Boundary terms in a cluster bound for the t–J–V model on the ladder with decorated rungs at n = 5/6

Spin-½ electrons move on an infinite one-dimensional lattice with sites A, B and C in each cell, and the operators c are projected so that no site is doubly occupied. Each cell's bonds, with the far end's cell offset in brackets, are of two types:
  α (legs): A–A(1), C–C(1)
  β (rungs): A–B, B–C
Coordination numbers are 3 for A and C, and 2 for B.

  H = Σ_bonds [−t T_ij + V n_i n_j + J(S_i·S_j − (1/4) n_i n_j)],

with T_ij = Σ_σ (c†_iσ c_jσ + h.c.), n_i = n_i↑ + n_i↓ and S_i the spin at i. Here t = 1, V = 0.5 and J = 0.4. There are n = 5/6 electrons per site, or 5/2 per cell, and e is the ground-state energy per site.

Take the cluster A0 A1 B1 C1 A2, with sites numbered 1 to 5 in that order. Sites are named by position, so B1 is site B of cell 1. Which equalities between the means of equivalent operators raise its lower bound on e most, starting from equal weights?

Bounds are rounded outwards (lower ones down, upper ones up). Gaps and percentages come from the printed numbers.

Averaging a ground state over the lattice's symmetries keeps its energy and gives equivalent terms equal means. The equivalent sites are A ~ C. So if a cluster operator h has the same total coefficient, for each type of term, as one cell of H − μ Σ n_i, then 3e − 2.5μ = ⟨h⟩, which is at least the lowest level λ of h over all sectors of particle number and Sᶻ. Each bound has its own best μ, and a cluster's means refer to a mixture of the lowest states of h with the right density. The cluster has the bonds α 12 25, β 23 34. Equal weights give
  h = −(T_12 + T_23 + T_25 + T_34) + 0.4(S_1·S_2 + S_2·S_3 + S_2·S_5 + S_3·S_4) + 0.4(n_1 n_2 + n_2 n_3 + n_2 n_5 + n_3 n_4) − μ[0.5(n_1 + n_2 + n_4 + n_5) + n_3],
and e ≥ −0.4184 at μ ≈ 4.23. The largest sector has 30 states. Some of the means that should agree are (uncertified)
  T_23 0.308, T_34 0.039;
  S_2·S_3 −0.037, S_3·S_4 −0.708;
  n_2 n_3 0.388, n_3 n_4 0.949;
  n_1 0.831, n_2 0.430, n_4 0.991.

Upper bounds come from trial states. Uncorrelated sites, filled at random, have energy 10/27. A Fermi sea with one fixed spin direction on each site in a quadrupled cell (a net spin of 0.08 per site, densities that differ by up to 0.57 on equivalent sites) gives e ≤ −0.0006. Matrix-product states of bond dimension 16, 40 and 100 give e ≤ −0.1364, −0.1481 and −0.1516. A gap is the distance from a lower bound to −0.1516, relative to the energy 10/27 + 0.1516 ≈ 0.5220 gained over the uncorrelated sites.

If operators F and G are equivalent in the lattice, a multiple of F − G may be added to h, and the best one forces ⟨F⟩ = ⟨G⟩. Below, operators are averaged over the permutations generated by (1 5). We write S_ij = ½ c†_i σ c_j + h.c. (σ being the Pauli matrices). For the five types of operator whose means disagree most, among simple ones on up to three orbitals, imposing just the most violated relation gives
  S_2·S_3 − S_3·S_4, with mean 0.671: e ≥ −0.3428;
  n_4 − n_2, with mean 0.561: e ≥ −0.2768;
  n_3 n_4 − n_2 n_3, with mean 0.561: e ≥ −0.2768;
  n_4 T_23 − n_2 T_34, with mean 0.269: e ≥ −0.3639;
  T_23 − T_34, with mean 0.269: e ≥ −0.3639.
Each step below makes such trials and keeps the best, reoptimizing all coefficients. An arrow is a translation, and ~ another symmetry.
step | F | G | their sites | ⟨F⟩, ⟨G⟩ before | both after | lower bound | its rise as a share of the starting gap
1 | n_4 | n_2 | C1 ~ A1 | 0.991, 0.430 | 0.728 | −0.2768 | 53%
2 | n_1 | n_2 | A0 → A1 | 0.875, 0.728 | 0.791 | −0.2581 | 7.0%
3 | S_2·S_3 | S_3·S_4 | A1 B1 ~ B1 C1 | −0.194, −0.516 | −0.336 | −0.2344 | 8.9%
4 | S_4·S_23 | S_2·S_34 | C1 A1 B1 ~ A1 B1 C1 | −0.136, −0.142 | −0.136 | −0.2343 | 0.04%

Step 4 brings in operators that h did not contain. Rounded to three decimals, the final certificate, at μ = 3.223, adds to h
  0.652(n_4 − n_2) + 0.944(n_1 − n_2) + 0.32(S_2·S_3 − S_3·S_4) + 0.147(S_4·S_23 − S_2·S_34).
With 0, 1, 2, … electrons the lowest levels are about 0.00, −4.65, −7.66, −8.48, −8.760, −8.760. The proved minimum gives e ≥ [−8.7602 + 3.223 × 2.5]/3 ≥ −0.2343.

Optimizing the weights of H's terms imposes 5 relations and gives −0.2343. Whole families add to that:
family | more relations | lower bound | share of that gap closed
+ S_k·S_ij | 1 | −0.2342 | 0.1%
+ n_k S_i·S_j | 1 | −0.2342 | 0.1%
+ the families on up to three orbitals together | 3 | −0.2342 | 0.1%
The single families' largest mismatches at the optimized weights are S_4·S_23 −0.137 against S_2·S_34 −0.142; n_4 S_2·S_3 −0.223 against n_2 S_3·S_4 −0.231.
The family n_k T_ij, with one relation, gains next to nothing alone and has no row. The last row took <0.1 s from a warm start, and the four chosen relations reach 99.9% of its gain over their starting point.

The gap 0.0826 of the best bound splits among the terms of H by the difference of their uncertified means:
term | coefficient per site | mean in the bound | in the best trial state | part of the gap
T_ij on α bonds | −2/3 | 0.3905 | 0.3438 | 0.0311
S_i·S_j on α bonds | 4/15 | −0.1789 | −0.1715 | 0.0020
n_i n_j on α bonds | 4/15 | 0.5954 | 0.6004 | 0.0013
T_ij on β bonds | −2/3 | 0.2743 | 0.2301 | 0.0295
S_i·S_j on β bonds | 4/15 | −0.3350 | −0.2731 | 0.0165
n_i n_j on β bonds | 4/15 | 0.7023 | 0.7102 | 0.0021
These approximate parts add up to 0.0825.

Result: −0.2342 ≤ e ≤ −0.1516, a gap of 16%. The lower bound comes from adding the family S_k·S_ij, by a separate certificate that is not shown. The best mean-field energy found, −0.0006, is too high by 0.1510 to 0.2336.